Bounds on the width of the lowest band of a planar rotor in the potential 8 cos φ + 8 cos 2φ − 6 cos 6φ

A planar rotor has H = (n − g)² + V in units of its rotational constant, with V = 8 cos φ + 8 cos 2φ − 6 cos 6φ and n = −i d/dφ on functions of period 2π. A flux of g quanta threads its ring. Bound the width of the lowest band, Δ, which is the ground energy at g = ½ minus that at g = 0.

Bounds, including derived ones, are rounded outwards (lower ones down, upper ones up). The relative width of Δ's interval comes from the printed numbers.

Gauging g away makes ψ periodic at g = 0 and antiperiodic at g = ½. Let E₀ be the lowest periodic level, and E₊ and E₋ the lowest even and odd antiperiodic ones, so that Δ = min(E₊, E₋) − E₀. In z = cos φ, V = −192z⁶ + 288z⁴ − 92z² + 8z − 2. Each of these states has the sign of a known function G, so μₜ = ∫zᵗ Gψ dφ are moments of a positive measure (Handy and Bessis). Write (H − E)Gh = GR, with primes for d/dz. Then ∫GRψ = 0 for h = zᵗ is their recursion, and their Hankel minors are nonnegative.
For E₀, with G = 1 and μ₀ = 1:
  R = (z² − 1)h″ + zh′ + (−192z⁶ + 288z⁴ − 92z² + 8z − 2 − E)h
  −192μₜ₊₆ + 288μₜ₊₄ − 92μₜ₊₂ + 8μₜ₊₁ + [(t² − 2) − E]μₜ − t(t − 1)μₜ₋₂ = 0
  μ₆ = (−2 − E + 8μ₁ − 92μ₂ + 288μ₄)/192
  μ₇ = (−μ₁ − Eμ₁ + 8μ₂ − 92μ₃ + 288μ₅)/192
  μ₈ = (−10 − 3E + 24μ₁ − 272μ₂ − 2Eμ₂ + 16μ₃ + 680μ₄)/384
  μ₄μ₆ − μ₅² = (−2μ₄ − Eμ₄ + 8μ₁μ₄ − 92μ₂μ₄ + 288μ₄² − 192μ₅²)/192 ≥ 0
For E₊, with G = cos(φ/2) and μ₀ = 1:
  R = (z² − 1)h″ + (2z − 1)h′ + (−192z⁶ + 288z⁴ − 92z² + 8z − 1.75 − E)h
  −192μₜ₊₆ + 288μₜ₊₄ − 92μₜ₊₂ + 8μₜ₊₁ + [0.25(4t² + 4t − 7) − E]μₜ − tμₜ₋₁ − t(t − 1)μₜ₋₂ = 0
  μ₆ = (−7 − 4E + 32μ₁ − 368μ₂ + 1152μ₄)/768
  μ₇ = (−4 + μ₁ − 4Eμ₁ + 32μ₂ − 368μ₃ + 1152μ₅)/768
  μ₈ = (−37 − 12E + 80μ₁ − 1070μ₂ − 8Eμ₂ + 64μ₃ + 2720μ₄)/1536
  μ₄μ₆ − μ₅² = (−7μ₄ − 4Eμ₄ + 32μ₁μ₄ − 368μ₂μ₄ + 1152μ₄² − 768μ₅²)/768 ≥ 0
For E₋, with G = sin(φ/2) and μ₀ = 1:
  R = (z² − 1)h″ + (2z + 1)h′ + (−192z⁶ + 288z⁴ − 92z² + 8z − 1.75 − E)h
  −192μₜ₊₆ + 288μₜ₊₄ − 92μₜ₊₂ + 8μₜ₊₁ + [0.25(4t² + 4t − 7) − E]μₜ + tμₜ₋₁ − t(t − 1)μₜ₋₂ = 0
  μ₆ = (−7 − 4E + 32μ₁ − 368μ₂ + 1152μ₄)/768
  μ₇ = (4 + μ₁ − 4Eμ₁ + 32μ₂ − 368μ₃ + 1152μ₅)/768
  μ₈ = (−37 − 12E + 112μ₁ − 1070μ₂ − 8Eμ₂ + 64μ₃ + 2720μ₄)/1536
  μ₄μ₆ − μ₅² = (−7μ₄ − 4Eμ₄ + 32μ₁μ₄ − 368μ₂μ₄ + 1152μ₄² − 768μ₅²)/768 ≥ 0

An h with R > 0 contradicts this, and so excludes E. For G = 1 and E = −2,
  h = −z⁶ + z⁵ + 1.7z⁴ − 2z³ − 0.5z² + 1.2z − 0.3
  h′ = −6z⁵ + 5z⁴ + 6.8z³ − 6z² − z + 1.2
  h″ = −30z⁴ + 20z³ + 20.4z² − 12z − 1
  R = 192z¹² − 192z¹¹ − 614.4z¹⁰ + 672z⁹ + 677.6z⁸ − 906.4z⁷ − 270.8z⁶ + 568.2z⁵ + 0.8z⁴ − 152.4z³ + 14.8z² + 10.8z + 1
R is positive for −1 < z < 1, with minimum 0.16 at z ≈ −0.130. Here h changes sign at z ≈ 0.346. Kept only where h < 0, so that hR < 0, the test function is a trial state of energy below E, so E₀ < −2.
For G = sin(φ/2) and E = −7,
  h = −z⁸ + 3z⁶ − 2.6z⁴ + 0.3z³ + 0.53z² − 0.203z + 0.2436
  h′ = −8z⁷ + 18z⁵ − 10.4z³ + 0.9z² + 1.06z − 0.203
  h″ = −56z⁶ + 90z⁴ − 31.2z² + 1.8z + 1.06
  R = 192z¹⁴ − 864z¹² + 1455.2z¹⁰ − 65.6z⁹ − 1203.81z⁸ + 141.376z⁷ + 542.8188z⁶ − 88.864z⁵ − 131.8532z⁴ + 17.691z³ + 14.0273z² − 0.26295z + 0.0159
R is positive for −1 < z < 1, with minimum 0.0036 at z ≈ −0.502. As h > 0 too, the local energy E + R/h exceeds E, and E₋ > −7 (Barta).
The table has the best bounds found as more moments are used, each with an exactly checked h. Diagonalization guides the search for E.

moments up to | E₀ | E₊ | E₋ | Δ | seconds
z⁶ | [−14.2, 17.7] | [−13.9, 17.9] | [−13.9, 17.9] | ≤ 32.1 | 0.1
z⁸ | [−13.0, 1.6] | [−12.0, 3.7] | [−12.5, 0.5] | ≤ 13.5 | 0.2
z¹⁰ | [−11.6, 0.5] | [−10.5, −1.2] | [−11.1, 0.5] | ≤ 10.4 | 0.2
z¹² | [−7.8, −3.3] | [−7.7, −2.3] | [−7.7, −3.4] | ≤ 4.4 | 0.2
z¹⁶ | [−6.68, −5.72] | [−6.29, −5.85] | [−6.60, −5.76] | ≤ 0.83 | 0.2
z²⁰ | [−6.239, −6.179] | [−6.073, −6.023] | [−6.225, −6.195] | ≤ 0.044 | 0.4
z²⁴ | [−6.2105, −6.2080] | [−6.0522, −6.0492] | [−6.2103, −6.2078] | ≤ 0.0027 | 0.6
z²⁸ | [−6.20935, −6.20914] | [−6.050698, −6.050639] | [−6.20915, −6.20899] | ≤ 0.00036 | 1
z³² | [−6.2092469, −6.2092421] | [−6.0506692, −6.0506655] | [−6.2090711, −6.2090694] | [0.0001710, 0.0001775] | 1
z⁴⁰ | [−6.209244543, −6.209244538] | [−6.050667444, −6.050667442] | [−6.209070238, −6.209070234] | [0.000174300, 0.000174309] | 3

The last interval for Δ has a width of 5.2×10⁻⁵ times its midpoint. At g = ½ the ground state is odd about φ = 0 in this gauge, and the first excitation energy lies in [0.158402790, 0.158402796].

The same method gives Δ as the moment of inertia is scaled, with V and the unit of energy kept. The factors 2 and 3 were not tried, as diagonalization gives too small a Δ there.

factor | Δ
0.5 | [0.00662609, 0.00662665]
1 | [0.000174300, 0.000174309]